The magnetization curve of the spin-½ Heisenberg triangular tube

Each cell n ∈ ℤ has spins aₙ, bₙ and cₙ of length ½ (ħ = 1), and

H = H₀ − h Sᶻ_total, with H₀ = Σₙ [aₙ·aₙ₊₁ + bₙ·bₙ₊₁ + cₙ·cₙ₊₁ + 0.5 (aₙ·bₙ + bₙ·cₙ + aₙ·cₙ)].

Bound M, the ground state's Sᶻ per cell, for h ≥ 0.

Bounds on energies, M and h are rounded outwards (lower ones down, upper ones up). Widths come from the printed bounds.

Let e(h) be the ground-state energy per cell. At h = 2.25, the translates of

K = a₂·a₃ + b₁·b₂ + c₁·c₂ + 0.5 a₂·b₂ + 0.1 b₁·c₁ + 0.4 b₂·c₂ + 0.5 a₂·c₂ − 1.3 aᶻ₂ − 0.95 aᶻ₃ − 0.9 bᶻ₁ − 1.35 bᶻ₂ − 0.9 cᶻ₁ − 1.35 cᶻ₂

add up to H. The lowest sectors of K begin at −2.398 for total Sᶻ = 0 (20 states), −2.5422 for 1 (15), −2.533 for 2 (6) and −2.25 for 3 (1). So e(2.25) ≥ −2.543.

Below, L ≤ e comes in the same way from clusters of up to eleven spins, with optimized weights. These are separate certificates, which are not printed, and L(2.25) = −2.452 improves on the bound from K. A matrix-product state with ⟨H₀⟩ ≤ ε and magnetization m (both rounded safely) gives e ≤ U = ε − hm, rounded up. Reversing all spins shows that M ≥ 0 for h > 0. A ground state at h is a trial state at h′, so (h′ − h)M ≤ U(h) − L(h′), and the best h′ on each side gives the last column. A cluster certificate proves M = 1.5 for h > 2.751.

h | ε | m | U | L | proved M
0 | −1.4526 | 0 | −1.4526 | −1.612 | within ±0.30
0.25 | −1.4456 | 0.0517 | −1.4585 | −1.619 | 0 to 0.38
0.5 | −1.4097 | 0.1504 | −1.4849 | −1.639 | 0 to 0.47
0.75 | −1.3529 | 0.2411 | −1.5337 | −1.68 | 0 to 0.57
1 | −1.2682 | 0.3377 | −1.6059 | −1.746 | 0 to 0.67
1.25 | −1.1512 | 0.4415 | −1.703 | −1.836 | 0.08 to 0.75
1.5 | −0.9956 | 0.5546 | −1.8275 | −1.956 | 0.19 to 0.84
1.75 | −0.7889 | 0.6816 | −1.9817 | −2.104 | 0.31 to 0.95
2 | −0.5165 | 0.8266 | −2.1697 | −2.271 | 0.44 to 1.07
2.25 | −0.1547 | 0.9966 | −2.397 | −2.452 | 0.58 to 1.21
2.5 | 0.3227 | 1.1974 | −2.6708 | −2.701 | 0.87 to 1.32
2.75 | 1.12501 | 1.5 | −2.99999 | −3.00001 | 1.19 to 1.5
3 | 1.125 | 1.5 | −3.375 | −3.375 | 1.5

The trial magnetization rises at every step of this grid until it saturates.

At h = 1.5, the rows 0.75 and 2.25 give (−1.68 + 1.8275)/0.75 ≤ M ≤ (−1.8275 + 2.452)/0.75. That interval depends on the cluster (a run of sites in the order a₁, b₁, c₁, a₂, …) as follows.

best of up to three clusters of each length, by the sum of both L | L(0.75) | L(2.25) | M(1.5) | width, as a part of saturation | time
a₁…c₂ | −2.31801 | −2.517 | 0 to 0.92 | 61% | 0.07 s
a₁…a₃ | −2.119 | −2.512 | 0 to 0.92 | 61% | 0.2 s
a₁…b₃ | −1.924 | −2.495 | 0 to 0.89 | 59% | 0.2 s
a₁…c₃ | −1.727 | −2.469 | 0.13 to 0.86 | 49% | 0.2 s
a₁…a₄ | −1.707 | −2.46 | 0.16 to 0.85 | 46% | 1 s
first table (up to 11 spins) | −1.68 | −2.452 | 0.19 to 0.84 | 43% | 3 s

The rounded table can't prove an exactly flat plateau, but it limits how wide one can be. A state of magnetization M has ⟨H₀⟩ ≥ L + hM for every row of the first table. To be a ground state it must lie at or below every trial energy, which is possible only between the fields listed here for chosen values of M.

M | ⟨H₀⟩ ≥ | lowest h | highest h
0 | −1.612 | 0 | (−1.2682 + 1.612)/0.3377 ≤ 1.02
1/2 | −1.206 | (−1.206 + 1.4097)/(0.5 − 0.1504) ≥ 0.58 | (−0.5165 + 1.206)/(0.8266 − 0.5) ≤ 2.12
1 | −0.201 | (−0.201 + 0.7889)/(1 − 0.6816) ≥ 1.84 | (1.125 + 0.201)/(1.5 − 1) ≤ 2.66